Delsarte–Yudin bounds for 106 pure states on ℂP² with the frame potential (1 − r²)⁹

N = 106 pure states of a system with 3 levels act as classical particles. Unit vectors x and y have the distance r = √(1 − |⟨x,y⟩|²). The energy E sums (1 − r²)⁹ over all 5565 pairs, and E₀ is its minimum.

Bounds are rounded outwards (lower ones down, upper ones up). Gaps come from the printed bounds, and shares of the gap are rounded so that they add up.

With t = |⟨x,y⟩|², a pair has f(t) = t⁹. The zonal polynomials of ℂP² are P₁ = (3t − 1)/2, P₂ = (10t² − 8t + 1)/3, P₃ = (35t³ − 45t² + 15t − 1)/4, P₄ = (126t⁴ − 224t³ + 126t² − 24t + 1)/5, P₅ = (462t⁵ − 1050t⁴ + 840t³ − 280t² + 35t − 1)/6, P₆ = (1716t⁶ − 4752t⁵ + 4950t⁴ − 2400t³ + 540t² − 48t + 1)/7, … By the addition theorem, each structure factor S_k = 1 + (1/53) Σ_pairs P_k(t) is a sum of squares. For h = Σ c_k P_k,
E = 5618 c₀ − 53 h(1) + Σ_pairs (f − h) + 53 Σ_(k≥1) c_k S_k,
so E₀ ≥ 5618 c₀ − 53 h(1) if h ≤ f and c₁, c₂, … ≥ 0.

Where should h touch f? The uniform moments are ⟨t^j⟩ = 1/3, 1/6, 1/10, 1/15, 1/21, 1/28, 1/36, … If S₁ to S_m vanished, a particle's 105 partners would have Σ t^j = 106⟨t^j⟩ − 1 = 103/3, 50/3, 48/5, 91/15, 85/21, 39/14, 35/18, … up to j = m. Rule m, the Gauss or Radau quadrature for these sums, puts w partners at each root t of a polynomial. As f's derivatives are nonnegative, its Hermite interpolant there is an h ≤ f. Each has c_k ≥ 0, and proves E₀ ≥ 53 Σ w f. The last column is the rule's own 1 + Σ w P_(m+1)(t), which no real configuration can make negative. All entries are calculated from the unrounded t and w.
m | polynomial | t (w) | f(t) | lower bound | S_(m+1)
1 | 315t − 103 | 0.327 (105) | 4.273×10⁻⁵ | 0.2 | −18
2 | t(103t − 50) | 0 (34.27), 0.485 (70.73) | 0, 0.001497 | 5.6 | −13
3 | 485t² − 370t + 44 | 0.147 (64.72), 0.615 (40.28) | 3.284×10⁻⁸, 0.01268 | 27.0 | −6.4
4 | t(220t² − 205t + 38) | 0 (16.27), 0.255 (61), 0.676 (27.73) | 0, 4.612×10⁻⁶, 0.02967 | 43.62 | −4.1
5 | 1225t³ − 1395t² + 405t − 23 | 0.075 (36.69), 0.353 (47.45), 0.711 (20.87) | 7.324×10⁻¹¹, 8.546×10⁻⁵, 0.04633 | 51.45 | −0.45
6 | t(322t³ − 378t² + 117t − 8) | 0 (3.98), 0.095 (35.7), 0.365 (45), 0.713 (20.32) | 0, 6.532×10⁻¹⁰, 0.0001153, 0.04787 | 51.82 | 4.6
At m = 7, 378t⁴ + 728t³ − 1197t² + 378t − 22 has a root outside (0, 1). Rule 6 has S₈ = 1.4, S₉ = −2.5, S₁₀ = 2.5, S₁₁ = 0.65, S₁₂ = 1.4.

For an explicit h of degree 5, round the nodes to 0.05, 0.05, 0.35, 0.35, 0.7, 0.7 (doubled where h is tangent). Calculated unrounded and shown to 6 decimals (or to one digit where that would give 0), f's divided differences are
order 0: 2×10⁻¹², 2×10⁻¹², 0.000079, 0.000079, 0.040354, 0.040354
order 1: 4×10⁻¹⁰, 0.000263, 0.002027, 0.115071, 0.518832
order 2: 0.000876, 0.00588, 0.322983, 1.153604
order 3: 0.016681, 0.487851, 2.373201
order 4: 0.724878, 2.900538
order 5: 3.347169
h = 2×10⁻¹² + (4×10⁻¹⁰)(t − 0.05) + 0.000876(t − 0.05)² + 0.016681(t − 0.05)²(t − 0.35) + 0.724878(t − 0.05)²(t − 0.35)² + 3.347169(t − 0.05)²(t − 0.35)²(t − 0.7)
= −0.000508 + 0.024217t − 0.369028t² + 1.96389t³ − 4.295875t⁴ + 3.347169t⁵
= 0.015446 + 0.092612 P₁ + 0.185229 P₂ + 0.201707 P₃ + 0.131402 P₄ + 0.04347 P₅.
Here f − h = (t − 0.05)²(t − 0.35)²(t − 0.7)² f⁽⁶⁾(ξ)/720 ≥ 0, h(1) = 0.66987 and E₀ ≥ 51.2.

Rule 6 violates S₉ ≥ 0. Linear programs go further, with h ≤ f proved in interval arithmetic.
degree | k > 6 held at S_k ≈ 0 | nearest shells t (w) with w ≥ 0.01, uncertified | lower bound | next S_k ≤ −0.002 (k ≤ 22) | seconds
9 | 8, 9 | 0.248 (19.22), 0.391 (33.81), 0.715 (19.87) | 51.96 | – | 0.1

The best of 447 numerical descents has, numerically, 106 inequivalent sites, with t from 0.0002 to 0.812. Its verified energy gives 51.96 ≤ E₀ ≤ 53.35. Random positions average 101.18, so the correlation energy (the amount that the upper bound saves) is 47.83. Relative to the correlation energy, the gap is 111% at degree 1, 100% at 2, 55% at 3, 20% at 4, 4.0% at 5, 3.2% at 6 and 2.9% at 9.

Of the remaining gap of 1.39, Σ (f − h) supplies 66.9% (all shares are uncertified, and from unrounded values). Here the trial's pairs are assigned to the relaxed optimum's nearest shell in t:
r | partners, relaxed | partners, trial | share of gap
0.534 | 19.9 | 20.23 | 39.3%
0.780 | 33.8 | 30.72 | 7.9%
0.867 | 19.2 | 22.89 | 1.8%
0.966 | 32.1 | 31.17 | 17.9%
The S_k supply 33.1%. Forbidding P_k at degree 9 adds the last column to the relative gap. A 0 means zero within the solvers' tolerance.
k | c_k | relaxed S_k | trial S_k | share of gap | loss
1 | 0.0944 | 0 | 7.6×10⁻⁵ | under 0.1% | 109%
2 | 0.188 | 0 | 0.00053 | 0.4% | 106%
3 | 0.208 | 0 | 0.0012 | 0.9% | 88%
4 | 0.135 | 0 | 0.0048 | 2.5% | 44%
5 | 0.0483 | 0 | 0.034 | 6.3% | 16%
6 | 0 | 0.031 | 0.95 | 0% | 0
7 | 0 | 4.9 | 3.1 | 0% | 0
8 | 0.00426 | 0 | 0.71 | 11.7% | 0.049%
9 | 0.00714 | 0 | 0.41 | 11.3% | 0.27%

No slack term can exceed the gap, so a ground state has S₁ ≤ 1.39/(53c₁) ≤ 0.28.